Gap of a valence-bond solid of spins 3/2 and 5/2

An infinite chain repeats the sites A, B, C, D, of spins 3/2, 3/2, 5/2, 5/2. H = Σhᵢ has P(3) on AB, P(3) + 2P(4) on BC, P(3) + 2P(4) + 3P(5) on CD and P(3) + 2P(4) on DA, where P(J) projects two neighbours on total spin J. Bound the bulk gap Δ.

All bounds are rounded outwards (lower ones down, upper ones up). The percentage width comes from the printed bounds, as does the percentage after “at least”, which is rounded down.

The ground state Ω has n = 1, 2, 3, 2 spin-½ singlets on AB, BC, CD, DA, which caps J at 2, 2, 2, 2, and is unique by the AKLT argument. With x = Sᵢ·Sᵢ₊₁:
AB: J = 0, 1, 2, 3 has x = −15/4, −11/4, −3/4, 9/4, so h = (4x + 15)(4x + 11)(4x + 3)/5760
BC, DA: J = 1, 2, 3, 4 has x = −21/4, −13/4, −1/4, 15/4, so h = −(4x + 21)(4x + 13)(44x − 325)/80640
CD: J = 0, 1, 2, 3, 4, 5 has x = −35/4, −31/4, −23/4, −11/4, 5/4, 25/4, so h = (4x + 35)(4x + 31)(4x + 23)(8x² − 78x + 229)/2903040

Upper bounds. The single mode ΣuᵢSᵢᶻΩ is orthogonal to Ω. Sᵢᶻ raises a bond's total spin J by at most 1, so the bond costs K|uᵢ − uᵢ₊₁|², with K the product of the top J's probability, the mean squared matrix element and the first penalty. Correlations are ⟨SᵢᶻSⱼᶻ⟩ = (Sᵢ+1)(Sⱼ+1)/3 times −n/(n+2) for each bond between.
bond | J: probability | squared element | K | −n/(n+2)
AB | 0: 1/6, 1: 5/12, 2: 5/12 | 2 → 3: 7/20 | 7/48 | −1/3
BC | 1: 9/16, 2: 7/16 | 2 → 3: 32/45 | 14/45 | −1/2
CD | 0: 2/9, 1: 7/15, 2: 14/45 | 2 → 3: 27/20 | 21/50 | −3/5
DA | 1: 9/16, 2: 7/16 | 2 → 3: 32/45 | 14/45 | −1/2
For uᵢ = (−1)ⁱ a cell has energy 4277/900 and squared norm 5254/171, so Δ ≤ 0.155. Optimizing a plane wave that alters Ω's matrix-product tensors on 1, 2, 3 sites (24, 98, 422 parameters, 0.6 s) gives Δ ≤ 0.155, 0.126, 0.1239 at a phase per cell of 0. On 2 sites, waves with Sᶻ = 0, 1, 2 give 0.126, 0.126, 0.364.

On three sites the penalized spins of the two bonds overlap by 6j symbols. The lowest sectors of h₁ + h₂ with several states in which both bonds can be penalized:
sites | total spin | bond spins | overlaps | least nonzero level
ABC | 3/2 | 3 × 3 | [[1/5]] | 4/5
ABC | 5/2 | 3 × 3,4 | [[9/20,√7/28]] | 2800E³ − 11200E² + 13383E − 4416 = 0, E = 0.5438
ABC | 7/2 | 3 × 3,4 | [[√2/2,1/√14]] | 14E³ − 56E² + 61E − 12 = 0, E = 0.2509
BCD | 3/2 | 3,4 × 3 | [[9/20], [√7/28]] | 2800E³ − 11200E² + 13383E − 4416 = 0, E = 0.5438
BCD | 5/2 | 3,4 × 3,4 | [[7/10,√21/14], [√21/14,1/14]] | (70E² − 151E + 24)(70E² − 269E + 240) = 0, E = 0.1728
BCD | 7/2 | 3,4 × 3,4,5 | [[7√2/24,17√42/168,√22/24], [5√462/168,3√22/56,1/√672]] | 7056E⁴ − 63504E³ + 203038E² − 267184E + 116859 = 0, E = 0.8780
DAB has the same least levels as ABC.
CDA has the same least levels as BCD.
Over all sectors, listed or not, the nonzero levels are at least 0.2508 on ABC and DAB; 0.1727 on BCD and CDA. As H² ≥ Σ(hᵢ + hᵢ₊₁)² − Σhᵢ², and h² is at most its largest weight times h, H² ≥ γH holds with γ, set by CD, equal to 0.1727 + 0.1727 − 3, which is not positive.

Lower bounds. Let εₘ be the least nonzero level of m consecutive terms with open ends. Terms more than 1 apart commute, so their products are ≥ 0, and ‖h‖ ≤ 3. Squaring the block and adding its translates, as Knabe did, then gives Δ ≥ (mεₘ − 3)/(m − 1), which no length below makes positive. More flexibly, a semidefinite program makes Σᵢⱼhᵢhⱼ/(m − |i − j|) − γΣhᵢ/m + Y⊗1 − 1⊗Y ≥ 0 on the block, where Y acts on the excited states of m − 1 terms, within each total spin. Over all translates Y cancels and only distant products are missing, so H² ≥ γH and Δ ≥ γ.
m | largest matrix | εₘ ≥ | its total spin and sites | unknowns in Y | γ | seconds
2 | 4 | 0.1727 | 5/2, BCD | 8 | fails (≈ −0.64) | 0.06
3 | 15 | 0.1526 | 1, BCDA | 114 | 0.0177 | 0.3
4 | 68 | 0.1438 | 5/2, ABCDA | 1743 | 0.1154 | 3
5 | 328 | 0.1442 | 0, BCDABC | – | not run | 0.8

What mattered at m = 4. Each version of that inequality is limited by a worst block state (uncertified), whose products at distance 0, 1, … add up to about the best γ, in units of its energy. With Y = 0 it has 15, 35, 35, 15% of its energy on successive terms (averaged over degenerate states), whereas Y forces equal shares, on average over where the block starts.
version | % of its energy in the leading parts of h | products by distance | γ
Y = 0 | CD(3): 43, BC(3): 22, DA(3): 22, AB(3): 9, the rest: 4 | 1.039, −1.300, 0.177, 0.003 | none
no products beyond distance 1 | CD(3): 32, BC(3): 23, DA(3): 23, AB(3): 15, the rest: 7 | 1.069, −1.243 | none
full | CD(3): 36, BC(3): 23, DA(3): 23, AB(3): 15, the rest: 3 | 1.032, −1.068, 0.149, 0.003 | 0.1154

So 0.1154 ≤ Δ ≤ 0.1239, a width of 6.9% of the upper bound. The bound from the best explicit u above is too high by at least 25%.